Weighted clusters for the spin-1/2 XXZ model on the bilayer kagome lattice, J = (1, 1), Δ = 1.5

Spins 1/2 sit on the infinite bilayer kagome lattice. Its 2D cell has six sites (A1 to A6), and A2(0,1) is A2 shifted by (0,1) cells. Each cell's 15 bonds form two symmetry classes:
class 1, J₁ = 1: A1–A2, A1–A2(0,1), A1–A3, A1–A3(−1,1), A2–A3, A2–A3(−1,0), A4–A5, A4–A5(−1,1), A4–A6, A4–A6(0,1), A5–A6, A5–A6(1,0) (in a layer, making separate nets)
class 2, J₂ = 1: A1–A4, A2–A6, A3–A5 (rungs, making dimers)
H = Σ J (SˣᵢSˣⱼ + SʸᵢSʸⱼ + Δ SᶻᵢSᶻⱼ) counts each bond once, with Δ = 1.5 and ħ = 1. Bound the ground-state energy per site, e.

Bounds are rounded outwards (lower ones down, upper ones up). Unless stated otherwise, gaps and percentages come from the printed numbers.

Let t₁, t₂ be the means of ⟨SˣSˣ + SʸSʸ⟩ over each class and z₁, z₂ those of ⟨SᶻSᶻ⟩ over each class. Then e = 2t₁ + 0.5 t₂ + 3z₁ + 0.75 z₂. One bond splits by its total Sᶻ, with levels −0.875, 0.125, 0.375. Term by term, e ≥ −(5/2) × 0.875 = −2.1875.

Any state bounds e from above. These repeat a unit along the given cell vectors, perhaps with commuting or disjoint gates on top, so that interval arithmetic can evaluate them on the infinite lattice.
optimized unit | repeated by | e ≤
six unentangled spins | (1,0) (0,1) | −0.4791
six spins with 15 commuting gates exp(−iθSᶻSᶻ), one a bond, in local axes | (1,0) (0,1) | −0.6139
one 14-site and one 10-site cluster | (2,0) (0,2) | −0.6472
one 12-site cluster joined by three 4-site gates | (1,0) (1,−2) | −0.6792

For Anderson's cluster bound, spread one cell's total couplings, 12 for t₁, 3 for t₂, 18 for z₁ and 4.5 for z₂, over the matching terms in a cluster, to make an operator W. Averaged over its symmetry copies, ⟨W⟩ = 6e in the ground state, so e ≥ λ/6 for its lowest eigenvalue λ. The weights can be tuned, and other terms added with weights that cancel over equivalent places, since neither changes that average. These are six of 43 clusters tried with tuned weights, each the best trade-off of bound and simplicity in its size range, except V, picked as a weaker contrast:
I, A1 with four of its five neighbours: A1, A2, A3, A2(0,1), A4
II, A1 with its five neighbours and one further site: A1, A2, A3, A2(0,1), A3(−1,1), A4, A5(−1,1)
III, a class-1 triangle with six of its nine neighbours: A1, A2, A3, A4, A5, A1(1,−1), A3(−1,1), A2(1,0), A2(0,1)
IV, a class-1 triangle with its nine neighbours: A1, A2, A3, A4, A5, A6, A1(0,−1), A2(1,0), A2(0,1), A3(−1,0), A1(1,−1), A3(−1,1)
V, a class-1 hexagon with six of its twelve neighbours: A1, A3, A2(1,0), A1(1,0), A3(0,1), A2(0,1), A4, A5, A4(1,0), A5(0,1), A6(1,0), A6(0,1)
VI, A1 with its five neighbours and eight further sites: A1, A2, A3, A2(0,1), A3(−1,1), A4, A5(−1,1), A6(0,1), A5, A6, A2(−1,1), A1(−1,1), A2(1,0), A1(1,−1)

The table has certified lower bounds on e, with the number of free weights in brackets. The gap is from a row's best bound to the best trial state's energy, relative to that energy's magnitude, 0.6792.
cluster | sites | bonds by class | equal weights | tuned weights | added pair terms | added four-site terms | gap | seconds
I | 5 | 4+1 | −1.0252 | −0.8340 (6) | −0.8182 (10) | −0.8110 (19) | 19% | 0.1
II | 7 | 7+2 | −0.9067 | −0.7650 (14) | −0.7612 (28) | −0.7526 (159) | 11% | 0.7
III | 9 | 10+2 | −0.9074 | −0.7575 (10) | −0.7552 (20) | not run | 11% | 0.7
IV | 12 | 15+3 | −0.8990 | −0.7556 (6) | −0.7531 (8) | not run | 11% | 2
V | 12 | 12+6 | −1.1910 | none free | none free | none free | 75% | 0.6
VI | 14 | 18+5 | −0.8473 | −0.7444 (20) | −0.7399 (66) | not run | 8.9% | 30
On VI, tuned weights close 61% of the gap from −0.8473 and added pair terms 2.7%. The 7 sites of II beat the 12 of V by 0.4384.

Number the sites of III from 1 to 9. Each row's terms share its weight evenly.
for | terms | equal weight | mean in a ground state of that W | tuned weight
t₁ | 1–2, 2–3 | 2.4 | −0.077 | 3.54
t₁ | 1–3 | 1.2 | −0.197 | 2.47
t₁ | 1–7, 3–6 | 2.4 | 0.000 | 2.53
t₁ | 1–9, 3–8 | 2.4 | 0.000 | 2.53
t₁ | 4–5 | 1.2 | −0.195 | 0
t₁ | 6–8, 7–9 | 2.4 | −0.500 | 0.93
t₂ | 1–4, 3–5 | 3 | −0.385 | 3
z₁ | 1–2, 2–3 | 3.6 | −0.041 | 5.33
z₁ | 1–3 | 1.8 | −0.122 | 3.47
z₁ | 1–7, 3–6 | 3.6 | 0.000 | 3.52
z₁ | 1–9, 3–8 | 3.6 | 0.000 | 3.52
z₁ | 4–5 | 1.8 | −0.124 | 0.13
z₁ | 6–8, 7–9 | 3.6 | −0.250 | 2.03
z₂ | 1–4, 3–5 | 4.5 | −0.210 | 4.5
Equal weights let t₁ be −0.500 on 6–8 but 0.000 on the equivalent 1–7. Tuning gives these two terms the weights 0.47 and 1.3, and both means become −0.122 in a mixture of the tuned W's lowest states. For total Sᶻ = 1/2, 3/2, 5/2, 7/2, 9/2, W's lowest levels are −4.5463, −4.5448, −4.4204, −1.7810, 5.6250. With these rounded weights, interval Cholesky factorization proves W ≥ −4.5464, so e ≥ −0.7578. The table's −0.7575 comes from a separate certificate, with the weights tuned to seven decimals.

That optimum still tells apart operators that the lattice makes equivalent. Added terms equalize the sets (a), (b) and (c) in turn, each the best of up to four tried, using seven of the ten further free weights.
set | added terms | mean just before its turn | weight
(a) | SˣSˣ + SʸSʸ on 1–5, 3–4 | 0.079 | −1.023
(a) | SˣSˣ + SʸSʸ on 2–4, 2–5 | 0.069 | −1.555
(a) | SˣSˣ + SʸSʸ on 4–7, 5–6 | 0.079 | 1.37
(a) | SˣSˣ + SʸSʸ on 4–9, 5–8 | 0.079 | 1.208
(b) | Sᶻ₁Sᶻ₅, Sᶻ₃Sᶻ₄ | 0.054 | −1.373
(b) | Sᶻ₂Sᶻ₄, Sᶻ₂Sᶻ₅ | 0.053 | −1.492
(b) | Sᶻ₅Sᶻ₆, Sᶻ₄Sᶻ₇ | 0.058 | 1.356
(b) | Sᶻ₅Sᶻ₈, Sᶻ₄Sᶻ₉ | 0.058 | 1.509
(c) | SˣSˣ + SʸSʸ on 1–8, 3–9 | 0.049 | 0.112
(c) | SˣSˣ + SʸSʸ on 2–6, 2–7 | 0.026 | −0.112
The 14 earlier weights are now 3.427, 2.308, 2.829, 2.771, 0.126, 0.539, 3, 6.177, 3.261, 3.584, 3.672, 0.072, 1.234, 4.5. With this rounding, W ≥ −4.5323, so e ≥ −0.7554, a gain of 0.0024. With unrounded weights, the three steps bring 33%, 55% and 11% of the gain (99% in all, owing to rounding). The table's −0.7552 comes from a separate certificate, with all 20 free weights tuned to seven decimals.

The best lower bound is the table's entry for VI with added pair terms, whose certificate isn't printed. So −0.7399 ≤ e ≤ −0.6792, which is 0.2001 to 0.2608 below the unentangled state's −0.4791.
uncertified mean | optimum of cluster VI | best trial state | difference × coefficient in e
t₁ | −0.1162 | −0.0940 | 0.0444
t₂ | −0.3168 | −0.3094 | 0.0037
z₁ | −0.0706 | −0.0630 | 0.0228
z₂ | −0.1832 | −0.1965 | −0.0100
The last column adds up to 0.0609, which differs from cluster VI's gap of 0.0607 owing to rounding.

Retuning cluster IV, without added terms, at other values of Δ gives these bounds, beside its uncertified means:
Δ | e ≥ | t₁ | t₂ | z₁ | z₂
0 | −0.4593 | −0.14 | −0.37 | −0.04 | −0.13
0.5 | −0.5427 | −0.14 | −0.35 | −0.06 | −0.15
1 | −0.6437 | −0.13 | −0.33 | −0.07 | −0.17
2 | −0.8755 | −0.11 | −0.31 | −0.07 | −0.19
2.5 | −1.0010 | −0.10 | −0.30 | −0.08 | −0.20
3.5 | −1.2634 | −0.09 | −0.29 | −0.08 | −0.22
Used as a trial state at another Δ, the original ground state has energy e + (2z₁ + 0.5 z₂)(Δ − 1.5), which can't be below that row's bound. Since e ≤ −0.6792, Δ = 3.5 gives 2z₁ + 0.5 z₂ ≥ (−1.2634 + 0.6792)/2 ≥ −0.293 and Δ = 0 gives 2z₁ + 0.5 z₂ ≤ (−0.4593 + 0.6792)/(−1.5) ≤ −0.146.